He in a trap, lowest ³S state: a moment bootstrap for the energy, and which identities to add

Electrons 1 and 2 move around a fixed nucleus of charge 2. Their distances from it are a and b, and from each other u, and ∇ acts on the coordinates of both. A harmonic trap of frequency 5 pulls both towards the nucleus. E is the lowest level with orbital angular momentum 0 whose spatial wave function is antisymmetric in 1 and 2. In atomic units
  H = −∇²/2 + V, with V = −2/a − 2/b + 1/u + 25a²/2 + 25b²/2.
A large variational calculation gives E ≈ 16.0551 (computed). The task is to prove a lower bound without a basis set.

Use Hylleraas's coordinates s = a + b, t = a − b and u. Let p = ab, and let c = (a² + b² − u²)/(2ab) be the cosine of the angle at the nucleus. So V = 1/u − 2s/p + 25s²/4 + 25t²/4, and the configurations are |t| ≤ u ≤ s. The lowest state is unique and has no nodes beyond those that its symmetry forces, so it is χ times a function of s, t and u that is even in t, where χ = st. As ∇²χ = 0, ∇²(χf) = χΔf, where Δf = ∇²f + 2∇χ·∇f/χ. Then
  |∇s|² = 2, |∇t|² = 2, |∇u|² = 2, ∇s·∇t = 0, ∇s·∇u = s(1 − c)/u, ∇t·∇u = t(1 + c)/u, Δs = 4/s + 2s/p, Δt = 4/t − 2t/p, Δu = 8/u.

Let ψ be the lowest state, ⟨X⟩ the mean of X with weight |ψ|², and g = ∇ ln(ψ/χ). For any function f, ⟨f(H − E)⟩ = 0, which after integrating by parts reads
  ⟨f|g|²/2 + f(V − E) − Δf/4⟩ = 0.
For any vector field Y, integrating by parts gives
  ⟨Y·g + div Y/2⟩ = 0,
where div includes the weight |χ|², so that div(h∇v) = ∇h·∇v + hΔv. Here Y and ∇f must stay bounded near the charges, have no jumps, and grow at most like a power, so that no boundary term is left. The bootstrap keeps a few of these identities, forgets that they come from a wave function, and allows any probability distribution of the configuration and of g that satisfies them. The bound is the lowest energy of any allowed distribution. An identity that this distribution already satisfies can't improve it alone. One that it violates may not either, if other distributions tie with it. To prove a bound, add the identities with multipliers, so that f and Y become sums, and κ multiplies the virial theorem, ⟨|g|²/2 − V′/2⟩ = 0, where V′ is the derivative of V with respect to a dilation, which multiplies each term by its degree in length. Completing the square in g gives
  ⟨f(V − E) − κV′/2 − Δf/4 + div Y/2 − |Y|²/(2(f + κ))⟩ ≤ 0, provided that f ≥ 0 and f + κ ≥ 0.
So if the function in these brackets is nowhere negative with E₀ in place of E, then (E − E₀)⟨f⟩ ≥ 0, and E ≥ E₀. “Proved” means that this was verified rigorously for all configurations by Bernstein subdivision. Proved bounds are rounded down, and the gaps and their percentages come from the bounds and E as printed. Limits are for ε → 0⁺, and a vanishing probability can still add to a mean that is large there. The distributions are rounded, so they meet even the kept identities only to within about 3% of their terms.

Each round scans a list of 25 simple identities for single additions, taking each f with its matching Y. It also looks for groups, by adding all the identities up to some degree and, if they gain, dropping the least useful in turn. It sets aside additions that gain too little, are numerically doubtful, or would bring more than 8 new identities or 20 in all. Of the rest it keeps the one with the largest estimate of ln(old gap/new gap)/(n + 1), even if another has a better bound. Here n is the number of identities added, and the gap is to the computed E. Any other additions shown are picked afterwards, and only if their bounds are worse and don't nearly tie. The tests on the distributions also come afterwards, and play no part in the choice.

Start with (1) and (2):
  (1) f = 1: ⟨|g|²⟩/2 + ⟨1/u⟩ − 2⟨s/p⟩ + 25⟨s²⟩/4 + 25⟨t²⟩/4 − E = 0.
  (2) Y = ∇s: ⟨∇s·g⟩ + 2⟨1/s⟩ + ⟨s/p⟩ = 0.
With f = 1 and Y = 3∇s, E ≥ 8.2 is proved, which leaves a gap of 7.9 to the computed E.
The allowed distribution with the lowest energy is about this one (computed), which no wave function has:
  probability 1 at s = 0.97, t = 0, u = 0.97 (in line on opposite sides of the nucleus), with g = −3∇s

Round 1. Some of the candidate identities, tested on this distribution with E = 8.2:
  (3) Y = t∇t: ⟨t∇t·g⟩ + 3 − ⟨t²/p⟩ = 0.
    Here the left side is 0 + 3.00 + 0 ≈ 3.00.
  (4) Y = s∇s: ⟨s∇s·g⟩ + 3 + ⟨s²/p⟩ = 0.
    Here the left side is −5.82 + 3.00 + 4.00 ≈ 1.18.
  (5) The virial theorem, from ⟨[H, G]⟩ = 0 for the generator G of dilations: ⟨|g|²⟩/2 + ⟨1/u⟩/2 − ⟨s/p⟩ − 25⟨s²⟩/4 − 25⟨t²⟩/4 = 0.
    Here the left side is 9.00 + 0.52 − 4.12 − 5.88 + 0 ≈ −0.48.
  (6) f = s: ⟨s|g|²⟩/2 − ⟨1/s⟩ + ⟨s/u⟩ − ⟨s/p⟩/2 − 2⟨s²/p⟩ + 25⟨s³⟩/4 + 25⟨st²⟩/4 − E⟨s⟩ = 0.
    Here the left side is 8.73 − 1.03 + 1.00 − 2.06 − 8.00 + 5.70 + 0 − 7.95 ≈ −3.61.
Adding identities to those kept so far would give (computed):
  (3): no gain (meaning under about 1% of what is left to gain)
  (3) and (4): E ≥ 13.8
  (4): E ≥ 9.4
  (5): no gain
  (4) and (6): E ≥ 9.4
Keep (3) and (4). With f = 1 and Y = (2 + 1.6s)∇s + 1.6t∇t, E ≥ 13.7 is proved, which leaves a gap of 2.4.
The allowed distribution with the lowest energy is about this one (computed), which no wave function has:
  probability 1 at s = 1.26, t = 0, u = 1.26 (in line on opposite sides of the nucleus), with g = −4.02∇s
  probability 1.4ε at s = 0.7 + ε, t = 0.7, u = 0.7 (electron 2 at the nucleus, in line on the same side of the nucleus), with g = −3.12∇s − 1.12∇t
  probability 0.23ε at s = 2.3 + ε, t = 2.3, u = 2.3 (electron 2 at the nucleus, in line on the same side of the nucleus), with g = −5.68∇s − 3.68∇t

Round 2. Some of the candidate identities, tested on this distribution with E = 13.7:
  (6) as above.
    Here the left side is 20.4 − 0.8 + 1.0 − 3.2 − 14.0 + 12.5 + 0 − 17.3 ≈ −1.4.
  (7) Y = s∇u: ⟨s∇u·g⟩ + ⟨s(9 − c)/u⟩/2 = 0.
    Here the left side is −10.1 + 5.0 ≈ −5.1.
  (8) Y = ∇u: ⟨∇u·g⟩ + 4⟨1/u⟩ = 0.
    Here the left side is −8.04 + 3.17 ≈ −4.87.
  (9) f = t²: ⟨t²|g|²⟩/2 − 3 + ⟨t²/u⟩ + ⟨t²/p⟩ − 2⟨st²/p⟩ + 25⟨s²t²⟩/4 + 25⟨t⁴⟩/4 − E⟨t²⟩ = 0.
    Here the left side is 0 − 3.00 + 0 + 3.02 − 7.61 + 0 + 0 + 0 ≈ −7.59.
  (5) as above.
    Here the left side is 16.2 + 0.4 − 6.4 − 9.9 + 0 ≈ 0.3.
  (10) Y = t²∇s: ⟨t²∇s·g⟩ + 2⟨t²/s⟩ + ⟨st²/p⟩ = 0.
    Here the left side is 0 + 0 + 3.81 ≈ 3.81.
Adding identities to those kept so far would give (computed):
  (6): no gain
  (7): no gain
  (8): E ≥ 14.22
  (5): no gain
  (9) and (10): E ≥ 14.91
Keep (9) and (10). Leaving one of them out would give, for example (computed):
  (9) alone: no gain
With f = 1 + 0.02t² and Y = (2.18 + 1.3s + 0.6t²)∇s + 1.95t∇t, E ≥ 14.89 is proved, which leaves a gap of 1.2.
The allowed distribution with the lowest energy is about this one (computed), which no wave function has:
  probability 0.99994 at s = 1.164, t = 0.525, u = 1.164 (in line on opposite sides of the nucleus), with g = −3.84∇s − ∇t
  probability 0.00006 at s = 6, t = 5, u = 6 (in line on opposite sides of the nucleus), with g = −16.7∇s − 6.5∇t
  probability 0.81ε at s = 0.56 + ε, t = 0.56, u = 0.56 (electron 2 at the nucleus, in line on the same side of the nucleus), with g = −3.08∇s − 1.09∇t

Round 3. Some of the candidate identities, tested on this distribution with E = 14.89:
  (11) Y = u∇u: ⟨u∇u·g⟩ + 5 = 0.
    Here the left side is −8.95 + 5.00 ≈ −3.95.
  (8) as above.
    Here the left side is −7.68 + 3.44 ≈ −4.24.
  (12) f = u: ⟨u|g|²⟩/2 − 2⟨1/u⟩ + 1 − 2⟨su/p⟩ + 25⟨s²u⟩/4 + 25⟨t²u⟩/4 − E⟨u⟩ = 0.
    Here the left side is 18.4 − 1.7 + 1.0 − 11.9 + 9.9 + 2.1 − 17.3 ≈ 0.5.
  (13) Y = u∇s: ⟨u∇s·g⟩ + ⟨s(1 − c)/u⟩/2 + 2⟨u/s⟩ + ⟨su/p⟩ = 0.
    Here the left side is −8.95 + 1.00 + 2.00 + 5.93 ≈ −0.02.
Adding identities to those kept so far would give (computed):
  (11): E ≥ 15.15
  (8): E ≥ 15.25
  (12) and (13): E ≥ 14.95
Keep (8). With f = 1 + 0.02t² and Y = (2.15 + 1.36s + 0.6t²)∇s + 1.95t∇t − 0.09∇u, E ≥ 15.23 is proved, which leaves a gap of 0.83.
The allowed distribution with the lowest energy is about this one (computed), which no wave function has:
  probability 0.58 at s = 1.15, t = 0.36, u = 0.95 (107° apart as seen from the nucleus), with g = −3.78∇s − 0.7∇t + 0.09∇u
  probability 0.42 at s = 1.193, t = 0.707, u = 0.744 (28° apart as seen from the nucleus), with g = −4.03∇s − 1.37∇t + 0.089∇u
  probability 0.77ε at s = 0.52 + ε, t = 0.52, u = 0.52 (electron 2 at the nucleus, in line on the same side of the nucleus), with g = −3∇s − 1.01∇t + 0.09∇u

Round 4. Some of the candidate identities, tested on this distribution with E = 15.23:
  (13) as above.
    Here the left side is −6.60 + 0.49 + 1.48 + 4.54 ≈ −0.09.
  (11) as above.
    Here the left side is −4.22 + 5.00 ≈ 0.78.
  (5) as above.
    Here the left side is 15.7 + 0.6 − 5.9 − 8.5 − 1.8 ≈ 0.1.
  (14) f = s²: ⟨s²|g|²⟩/2 − 3 + ⟨s²/u⟩ − ⟨s²/p⟩ − 2⟨s³/p⟩ + 25⟨s⁴⟩/4 + 25⟨s²t²⟩/4 − E⟨s²⟩ = 0.
    Here the left side is 21.6 − 3.0 + 1.6 − 6.0 − 12.9 + 11.7 + 2.5 − 20.8 ≈ −5.3.
  (15) Y = s²∇s: ⟨s²∇s·g⟩ + 4⟨s⟩ + ⟨s³/p⟩ = 0.
    Here the left side is −10.5 + 4.7 + 6.5 ≈ 0.7.
Adding identities to those kept so far would give (computed):
  (13): no gain
  (11): E ≥ 15.28
  (5): no gain
  (14) and (15): E ≥ 15.54
Keep (14) and (15). Leaving one of them out would give, for example (computed):
  (14) alone: no gain
With f = 1 + 0.15s² and Y = (3.165 − 1.13s + 2s² + 0.9t²)∇s + 2.2t∇t − 0.11∇u, E ≥ 15.52 is proved, which leaves a gap of 0.54.
The allowed distribution with the lowest energy is about this one (computed), which no wave function has:
  probability 0.954 at s = 1.088, t = 0.501, u = 0.814 (83° apart as seen from the nucleus), with g = −3.85∇s − 0.94∇t + 0.093∇u
  probability 0.032 at s = 2.03, t = 0.93, u = 0.93 (in line on the same side of the nucleus), with g = −6.11∇s − 1.3∇t + 0.068∇u
  probability 0.014 at s = 2.05, t = 0.95, u = 0.95 (in line on the same side of the nucleus), with g = −6.17∇s − 1.3∇t + 0.067∇u
  probability 0.71ε at s = 0.66 + ε, t = 0.66, u = 0.66 (electron 2 at the nucleus, in line on the same side of the nucleus), with g = −3.46∇s − 1.36∇t + 0.1∇u

Round 5. Some of the candidate identities, tested on this distribution with E = 15.52:
  (16) Y = st∇t: ⟨st∇t·g⟩ + 3⟨s⟩ − ⟨st²/p⟩ = 0.
    Here the left side is −1.16 + 3.39 − 1.84 ≈ 0.39.
  (13) as above.
    Here the left side is −6.42 + 0.56 + 1.47 + 4.67 ≈ 0.28.
  (5) as above.
    Here the left side is 16.3 + 0.6 − 6.0 − 8.2 − 1.7 ≈ 1.0.
Adding identities to those kept so far would give (computed):
  (16): E ≥ 15.86
  (13): E ≥ 15.54
  (5): E ≥ 15.55
Keep (16). With f = 1 + 0.09s² + 0.17t² and Y = (2.005 + 0.787s + 1.1s² + 0.73t²)∇s + (0.88t + 1.3st)∇t − 0.11∇u, E ≥ 15.853 is proved, which leaves a gap of 0.20.
The allowed distribution with the lowest energy is about this one (computed), which no wave function has:
  probability 0.35 at s = 0.8316, t = 0.09, u = 0.83 (173° apart as seen from the nucleus), with g = −3.22∇s − 0.17∇t + 0.1∇u
  probability 0.29 at s = 1.51, t = 0.65, u = 1.01 (69° apart as seen from the nucleus), with g = −4.71∇s − 1.45∇t + 0.086∇u
  probability 0.26 at s = 1.046, t = 0.68, u = 0.68 (in line on the same side of the nucleus), with g = −3.71∇s − 1.29∇t + 0.093∇u
  probability 0.1 at s = 1.14, t = 0.63, u = 0.8 (63° apart as seen from the nucleus), with g = −3.9∇s − 1.26∇t + 0.093∇u
  probability 0.44ε at s = 0.7 + ε, t = 0.7, u = 0.7 (electron 2 at the nucleus, in line on the same side of the nucleus), with g = −3.06∇s − 1.11∇t + 0.098∇u
  probability 0.0076ε at s = 2 + ε, t = 2, u = 2 (electron 2 at the nucleus, in line on the same side of the nucleus), with g = −5.34∇s − 3.41∇t + 0.054∇u

Round 6. Some of the candidate identities, tested on this distribution with E = 15.853:
  (5) as above.
    Here the left side is 15.9 + 0.6 − 5.8 − 8.2 − 1.8 ≈ 0.7.
  (6) as above.
    Here the left side is 19.3 − 0.9 + 1.3 − 2.9 − 11.7 + 10.3 + 2.2 − 17.7 ≈ −0.1.
  (17) f = su: ⟨su|g|²⟩/2 + ⟨s(c − 5)/u⟩/2 − ⟨u/s⟩ + ⟨s⟩ − ⟨su/p⟩/2 − 2⟨s²u/p⟩ + 25⟨s³u⟩/4 + 25⟨st²u⟩/4 − E⟨su⟩ = 0.
    Here the left side is 17.2 − 3.2 − 0.8 + 1.1 − 2.3 − 9.6 + 9.4 + 1.9 − 15.2 ≈ −1.5.
  (18) Y = su∇s: ⟨su∇s·g⟩ + ⟨s²(1 − c)/u⟩/2 + 3⟨u⟩ + ⟨s²u/p⟩ = 0.
    Here the left side is −7.71 + 0.54 + 2.52 + 4.79 ≈ 0.14.
Adding identities to those kept so far would give (computed):
  (5): E ≥ 15.871
  (5) and (6): E ≥ 15.922
  (6): E ≥ 15.863
  (17) and (18): E ≥ 15.882
Keep (5) and (6). With f = 1 + 1.7s + 0.02s² + 0.23t², Y = (3.12 + 3.01s + 4.3s² + 1.5t²)∇s + (5.3st − 0.184t)∇t − 0.28∇u and κ = 0.26, E ≥ 15.917 is proved, which leaves a gap of 0.14.
The allowed distribution with the lowest energy is about this one (computed), which no wave function has:
  probability 0.38 at s = 1.49, t = 0.67, u = 1.12 (85° apart as seen from the nucleus), with g = −4.52∇s − 1.3∇t + 0.071∇u
  probability 0.31 at s = 0.884, t = 0, u = 0.85 (148° apart as seen from the nucleus), with g = −3.29∇s + 0.1∇u
  probability 0.31 at s = 0.95, t = 0.68, u = 0.68 (in line on the same side of the nucleus), with g = −3.52∇s − 1.1∇t + 0.093∇u
  probability 0.088ε at s = 0.3 + ε, t = 0.3, u = 0.3 (electron 2 at the nucleus, in line on the same side of the nucleus), with g = −2.54∇s − 0.24∇t + 0.16∇u
  probability 0.087ε at s = 0.8 + ε, t = 0.8, u = 0.8 (electron 2 at the nucleus, in line on the same side of the nucleus), with g = −3.32∇s − 1.17∇t + 0.1∇u
  probability 0.063ε² at s = ε + ε², t = 0, u = ε² (both at the nucleus, in the same direction from the nucleus), with g = −2.48∇s + 0.22∇u
  probability 0.0092ε at s = 2 + ε, t = 2, u = 2 (electron 2 at the nucleus, in line on the same side of the nucleus), with g = −5.71∇s − 3.68∇t + 0.049∇u

Round 7. Some of the candidate identities, tested on this distribution with E = 15.917:
  (12) as above.
    Here the left side is 14.7 − 2.4 + 1.0 − 9.3 + 8.4 + 1.8 − 14.3 ≈ −0.1.
  (13) as above.
    Here the left side is −6.98 + 0.53 + 1.61 + 4.67 ≈ −0.17.
  (19) Y = tu∇t: ⟨tu∇t·g⟩ + ⟨t²(1 + c)/u⟩/2 + 3⟨u⟩ − ⟨t²u/p⟩ = 0.
    Here the left side is −1.02 + 0.29 + 2.70 − 1.52 ≈ 0.45.
Adding identities to those kept so far would give (computed):
  (12) and (13): E ≥ 15.937
  (13): E ≥ 15.925
  (19): E ≥ 15.947
Keep (19). With f = 1 + 1.6s + 0.024s² + 0.27t², Y = (3.0986 + 2.71s + 4.2s² + 1.66t²)∇s + (−0.12t + 4.9st + 0.3tu)∇t − 0.28∇u and κ = 0.24, E ≥ 15.943 is proved, which leaves a gap of 0.11.
The allowed distribution with the lowest energy is about this one (computed), which no wave function has:
  probability 0.538 at s = 0.929, t = 0.432, u = 0.705 (85° apart as seen from the nucleus), with g = −3.41∇s − 0.72∇t + 0.1∇u
  probability 0.41 at s = 1.47, t = 0.71, u = 1.15 (89° apart as seen from the nucleus), with g = −4.5∇s − 1.4∇t + 0.074∇u
  probability 0.052 at s = 0.79, t = 0, u = 0.63 (106° apart as seen from the nucleus), with g = −3.12∇s + 0.11∇u
  probability 0.39ε at s = 0.8 + ε, t = 0.8, u = 0.8 (electron 2 at the nucleus, in line on the same side of the nucleus), with g = −3.33∇s − 1.19∇t + 0.1∇u
  probability 0.093ε² at s = ε + ε², t = 0, u = ε² (both at the nucleus, in the same direction from the nucleus), with g = −2.5∇s + 0.23∇u
  probability 0.07ε at s = 1.2 + ε, t = 1.2, u = 1.2 (electron 2 at the nucleus, in line on the same side of the nucleus), with g = −4.13∇s − 2.05∇t + 0.078∇u
  probability 0.034ε at s = 0.3 + ε, t = 0.3, u = 0.3 (electron 2 at the nucleus, in line on the same side of the nucleus), with g = −2.54∇s − 0.25∇t + 0.16∇u

Round 8. Some of the candidate identities, tested on this distribution with E = 15.943:
  (7) as above.
    Here the left side is −6.26 + 5.82 ≈ −0.44.
  (11) as above.
    Here the left side is −4.85 + 5.00 ≈ 0.15.
  (17) as above.
    Here the left side is 19.4 − 3.2 − 0.8 + 1.1 − 2.4 − 10.5 + 11.4 + 2.6 − 17.1 ≈ 0.5.
  (18) as above.
    Here the left side is −8.69 + 0.72 + 2.65 + 5.23 ≈ −0.09.
  (20) Y = su∇u: ⟨su∇u·g⟩ + ⟨s(11 − c)⟩/2 = 0.
    Here the left side is −6.12 + 6.27 ≈ 0.15.
Adding identities to those kept so far would give (computed):
  (7): E ≥ 15.953
  (7) and (11): E ≥ 15.976
  (17) and (18): no gain
  (20): no gain
  (11): E ≥ 15.949
Keep (7) and (11). With f = 1 + 4s + 0.4t², Y = (5.094 + 4.86s + 9.6s² + 3t²)∇s + (−1.57t + 10.5st + 0.6tu)∇t + (−0.31 − 0.5s + 0.3u)∇u and κ = 0.6, E ≥ 15.972 is proved, which leaves a gap of 0.083.

With 15 identities, the gap is 1.1% of the first one.